Degenerate orbitals and ferromagnetism on a graph of eight sites and 15 bonds

N electrons have the one-particle Hamiltonian T for each spin, and a repulsion U > 0 on every site. Find the lowest eigenvalue E₀ and all ground states for
  (a) T = (c₁†c₂ + c₁†c₃ + c₁†c₄ + c₂†c₃ + c₂†c₅ + c₃†c₄ + c₃†c₅ + c₄†c₅ + c₄†c₆ + c₄†c₇ + c₅†c₆ + c₅†c₇ + c₆†c₇ + c₆†c₈ + c₇†c₈ + h.c.); N = 2
  (b) T = (c₁†c₂ + 2c₁†c₃ + 2c₁†c₄ + 2c₂†c₃ + c₂†c₅ + c₃†c₄ + 2c₃†c₅ + c₄†c₅ + c₄†c₆ + c₄†c₇ + c₅†c₆ + c₅†c₇ + c₆†c₇ + 2c₆†c₈ − c₇†c₈ + h.c.) + 3c₁†c₁ + 3c₃†c₃ + 3c₆†c₆; N = 2
  (c) T = (2c₁†c₂ + c₁†c₃ + c₁†c₄ − c₂†c₃ + 2c₂†c₅ + c₃†c₄ − 2c₃†c₅ + c₄†c₅ + c₄†c₆ + c₄†c₇ + c₅†c₆ + c₅†c₇ + c₆†c₇ + c₆†c₈ − c₇†c₈ + h.c.) + 3c₁†c₁ + 3c₅†c₅; N = 2
  (d) T = (−c₁†c₂ + c₁†c₃ + c₁†c₄ + c₂†c₃ + c₂†c₅ + c₃†c₄ + c₃†c₅ − c₄†c₅ + c₄†c₆ + c₄†c₇ − c₅†c₆ − c₅†c₇ + c₆†c₇ + c₆†c₈ + c₇†c₈ + h.c.); N = 2

(a) With b = c₁ + c₂, c₁ + c₃ + c₄, c₂ + c₃ + c₅, c₄ + c₅ + c₆ + c₇, c₆ + c₈, c₇ + c₈, Σ b†b has T's hoppings and the diagonal (2, 2, 2, 2, 2, 2, 2, 2). So T = Σ b†b − 2Σ c†c, and as the squares and the repulsion are nonnegative, E₀ ≥ −2N = −4. Equality requires that no site is doubly occupied, and that all electrons are in orbitals that every b annihilates. These are spanned by
  φ₁ = (1, −1, 0, −1, 1, 0, 0, 0)
  φ₂ = (−1, 1, −1, 2, 0, −1, −1, 1)
Filling each with spin up reaches the bound. Sites 5 and 8 belong to one orbital each, so in a ground state each orbital has just one electron. Where two orbitals overlap, avoiding double occupancy then makes their spins symmetric (Mielke and Tasaki). Some of the overlaps link φ₁ and φ₂ at site 1, so the ground states are one multiplet of spin 1, at E₀ = −4.

(b) With b = c₁ + c₂, 2c₁ + c₃ + c₄, c₂ + 2c₃ + c₅, c₄ + c₅ + c₆ + c₇, 2c₆ + c₈, c₇ − c₈, Σ b†b has T's hoppings and the diagonal (5, 2, 5, 2, 2, 5, 2, 2). So T = Σ b†b − 2Σ c†c, and E₀ ≥ −2N = −4. The null orbitals are
  φ₁ = (3, −3, −1, −5, 5, 0, 0, 0)
  φ₂ = (2, −2, 1, −5, 0, −5, 10, 10)
Sites 5 and 8 belong to one orbital each. Some of the overlaps link φ₁ and φ₂ at site 1, so the ground states are one multiplet of spin 1, at E₀ = −4.

(c) With b = 2c₁ + c₂, c₁ + c₃ + c₄, c₂ − c₃ + 2c₅, c₄ + c₅ + c₆ + c₇, c₆ + c₈, c₇ − c₈, Σ b†b has T's hoppings and the diagonal (5, 2, 2, 2, 5, 2, 2, 2). So T = Σ b†b − 2Σ c†c, and E₀ ≥ −2N = −4. The null orbitals are
  φ₁ = (1, −2, 0, −1, 1, 0, 0, 0)
  φ₂ = (0, 0, 0, 0, 0, −1, 1, 1)
Sites 5 and 8 belong to one orbital each. No two orbitals overlap. That leaves free spins 1/2 and 1/2, or 4 ground states, at E₀ = −4.

(d) With b = c₁ − c₂, c₁ + c₃ + c₄, c₂ + c₃ + c₅, c₄ − c₅ + c₆ + c₇, c₆ + c₈, c₇ + c₈, Σ b†b has T's hoppings and the diagonal (2, 2, 2, 2, 2, 2, 2, 2). So T = Σ b†b − 2Σ c†c, and E₀ ≥ −2N = −4. The null orbitals are
  φ₁ = (−1, −1, 1, 0, 0, 0, 0, 0)
  φ₂ = (−1, −1, 0, 1, 1, 0, 0, 0)
Sites 3 and 5 belong to one orbital each. Some of the overlaps link φ₁ and φ₂ at site 1, so the ground states are one multiplet of spin 1, at E₀ = −4.